Two equal rooms joined by three doors

The hard box 0 < x < 10, 0 < y < 7 has a thin hard wall at x = 5, open for 0 < y < 1, 2 < y < 5 and 6 < y < 7. Bound the lowest levels of the continuum −∇².

Bounds, including those on the lowest level's shift, are rounded outwards (lower ones down, upper ones up). Gaps and the shift come from the printed numbers.

Without the wall, the first levels are 149π²/4900 = 0.3001 and 74π²/1225 = 0.5962. With the doors shut, the first is 74π²/1225 = 0.5962. At energy E, the mode sin qy with q = mπ/7 has κ = √(q² − E), and with unit value at the wall and zero at both ends, its slope drops there by D = 2κ coth 5κ.

Weinstein's method lowers the levels by relaxing ψ = 0 on the wall to the single condition ∫gψ dy = 0. Take g = 1 on (1, 1.25), 1 on (1.25, 1.75), 3 on (1.75, 2), 3 on (5, 5.25), 1 on (5.25, 5.75) and 1 on (5.75, 6), so that G = ∫g sin qy dy = [cos(q) + 2 cos(7q/4) − 3 cos(2q) + 3 cos(5q) − 2 cos(21q/4) − cos(6q)]/q. At E = 0.44:

m | κ | D | G | G²/D ≤
1 | 0.488446i | −1.1613 | 1.98179 | −3.381
3 | 1.1717 | 2.343 | 2.2448 | 2.151
5 | 2.1437 | 4.287 | −1.221 | 0.348
7 | 3.071 | 6.142 | −1.646 | 0.442
9 | 3.9844 | 7.969 | 0.722 | 0.066
11 | 4.892 | 9.784 | 0.612 | 0.039
13 | 5.797 | 11.59 | −0.817 | 0.058
15 | 6.699 | 13.40 | 0.132 | 0.002
17 | 7.601 | 15.20 | 1.138 | 0.086
19 | 8.501 | 17.00 | −0.321 | 0.007

The modes that the table skips have G = 0. The later terms add at most 0.167, for a total of at most −0.015. A negative total means that the constraint removes the one level below E, so λ₁ ≥ 0.44. From above, let ψ solve −∇²ψ = Eψ in each room. Across the doors it is piecewise linear, with 0 at the ends and 0 at 0.5, 2 at 2.5, 3 at 3.5, 2 at 4.5 and 0 at 6.5. Its transform is F = [−4 sin(2q) + 3 sin(5q/2) + 2 sin(7q/2) + 3 sin(9q/2) − 4 sin(5q)]/q². At E = 0.457:

m | κ | D | F | F²D ≤
1 | 0.50555i | −1.435 | 5.715 | −46.86
3 | 1.1644 | 2.3288 | −3.7546 | 32.83
5 | 2.1397 | 4.279 | 1.203 | 6.20
7 | 3.068 | 6.136 | 0.405 | 1.01
9 | 3.982 | 7.964 | −0.585 | 2.73
11 | 4.8903 | 9.781 | 0.006 | 0.01
13 | 5.795 | 11.59 | 0.401 | 1.87
15 | 6.698 | 13.40 | −0.301 | 1.22
17 | 7.600 | 15.20 | −0.002 | 0.01
19 | 8.500 | 17.00 | 0.131 | 0.30

The modes that the table skips have F = 0. The later terms add at most 0.52, for a total of at most −0.16. This has the sign of ∫|∇ψ|² − Eψ², so λ₁ ≤ 0.457. With several functions of each kind the sums become matrices, whose negative eigenvalues count the levels. The first row below starts afresh, with a constant g on each piece of wall and a single hat function in each door, and later rows subdivide these, most finely near the wall's tips. Levels that the first row already fixes to within 0.05% are left out.

functions g, ψ | λ₁ | λ₃ | λ₅ | λ₁'s gap/shift | time
2, 3 | 0.428 to 0.479 | 1.152 to 1.196 | 1.220 to 1.320 | 34% | 0.2 s
8, 9 | 0.440 to 0.451 | 1.156 to 1.165 | 1.247 to 1.267 | 7.3% | 0.2 s
16, 21 | 0.4439 to 0.4465 | 1.158 to 1.161 | 1.253 to 1.259 | 1.7% | 0.3 s
36, 47 | 0.44497 to 0.44519 | 1.159 to 1.160 | 1.255 to 1.257 | 0.15% | 0.7 s

The shift of λ₁ from the shut room is 0.1510 to 0.1513, and the table divides by the first. This shift is also the splitting from the lowest odd state, since that ignores the doors.